Relaxation rate of a birth–death process with stimulated and spontaneous emission

A count n = 0, 1, 2, … rises by one at rate b(n) = 3n/(n + 4) + (n + 1) (saturating self-activation + stimulated and spontaneous emission) and falls by one at rate d(n) = 2n (decay). Bound the generator's gap Δ, with no cut-off on n.

Bounds are rounded outwards (lower ones down, upper ones up). Percentages come from the printed bounds.

For any observable f, the differences f(n+1) − f(n) decay under a tridiagonal matrix whose row n is −d(n), a(n) = b(n) + d(n+1), −b(n+1). Constants drop out, so its lowest level is Δ. A positive trial vector with successive ratios v(n) gives Chen's Barta-type bound Δ ≥ inf κ(n), κ = a(n) − d(n)/v(n−1) − b(n+1)v(n).
With v = 1, κ = (n² + 9n + 8)/[(n + 4)(n + 5)], and runs 0.4, 0.6, 5/7, 11/14, 5/6, 13/15, …. Its least value is at n = 0, so Δ ≥ 2/5.

From π(n+1)/π(n) = b(n)/d(n+1), the equilibrium π runs 0.411, 0.206, 0.134, 0.089, 0.059, 0.038, 0.024, 0.015, 0.0095, 0.0058, 0.0035, 0.0021, …, with median 1. Hardy's inequality gives Δ ≥ 1/(4B), where B is the largest product of a tail's probability and the resistance Σ1/(πb) between it and the median. From the unrounded π, the largest on each side are 1/b(0) = 1 for n = 0 and 0.161 × 5.87 for n ≥ 4. So Δ ≥ 1/(4 × 1) ≥ 0.250.

To force κ ≥ x, take p(n) = b(n+1)v(n) from the pivots p(n) = a(n) − x − b(n)d(n)/p(n−1):
n | b | d | a | p at x = 0.7, rounded down | at 0.71, up
0 | 1 | 0 | 3 | 2.3 | 2.29
1 | 2.6 | 2 | 6.6 | 3.639 | 3.62
2 | 4 | 4 | 10 | 4.903 | 4.871
3 | 37/7 | 6 | 93/7 | 6.117 | 6.065
4 | 6.5 | 8 | 16.5 | 7.299 | 7.217
5 | 23/3 | 10 | 59/3 | 8.462 | 8.334
6 | 8.8 | 12 | 22.8 | 9.62 | 9.42
7 | 109/11 | 14 | 285/11 | 10.78 | 10.48
8 | 11 | 16 | 29 | 11.97 | 11.5
9 | 157/13 | 18 | 417/13 | 13.21 | 12.47
10 | 92/7 | 20 | 246/7 | – | 13.36
11 | 14.2 | 22 | 38.2 | – | 14.11
12 | 15.25 | 24 | 41.25 | – | 14.61
13 | 277/17 | 26 | 753/17 | – | 14.59
14 | 52/3 | 28 | 142/3 | – | 13.36
15 | 349/19 | 30 | 957/19 | – | 8.412
16 | 19.4 | 32 | 53.4 | – | −21.1
As p(9) ≥ b(10), continue with v = 1. Then κ(10 + j) − 0.7 ≥ (3j² + 87j + 510)/[10(j + 14)(j + 15)] ≥ 0, so Δ ≥ 0.7. The pivot −21.1 shows that a finite block has a level at or below 0.71, so Δ ≤ 0.71.

The same two tests, with x optimized:
pivots kept | tail v | Δ ≥ | Δ ≤ | width over the best upper bound | seconds
4 | 1 | 0.625 | 1.18 | 79% | 0.07
8 | 1 | 0.693 | 0.808 | 16% | 0.06
12 | 1 | 0.7045 | 0.728 | 3.3% | 0.06
17 | 1 | 0.70621 | 0.7086 | 0.34% | 0.07
21 | 1 | 0.706320 | 0.70665 | 0.047% | 0.06
25 | 1 | 0.706331 | 0.706372 | 0.0058% | 0.06
29 | 1 | 0.706332 | 0.706338 | <0.001% | 0.07

So 0.706332 ≤ Δ ≤ 0.706338, a width of under 0.001% of the upper bound. Hardy reaches 35% of that bound, and v = 1 reaches 57%. The test function n has ⟨b⟩/Var n ≈ 3.29/4.58, about 1.02 times that bound (uncertified).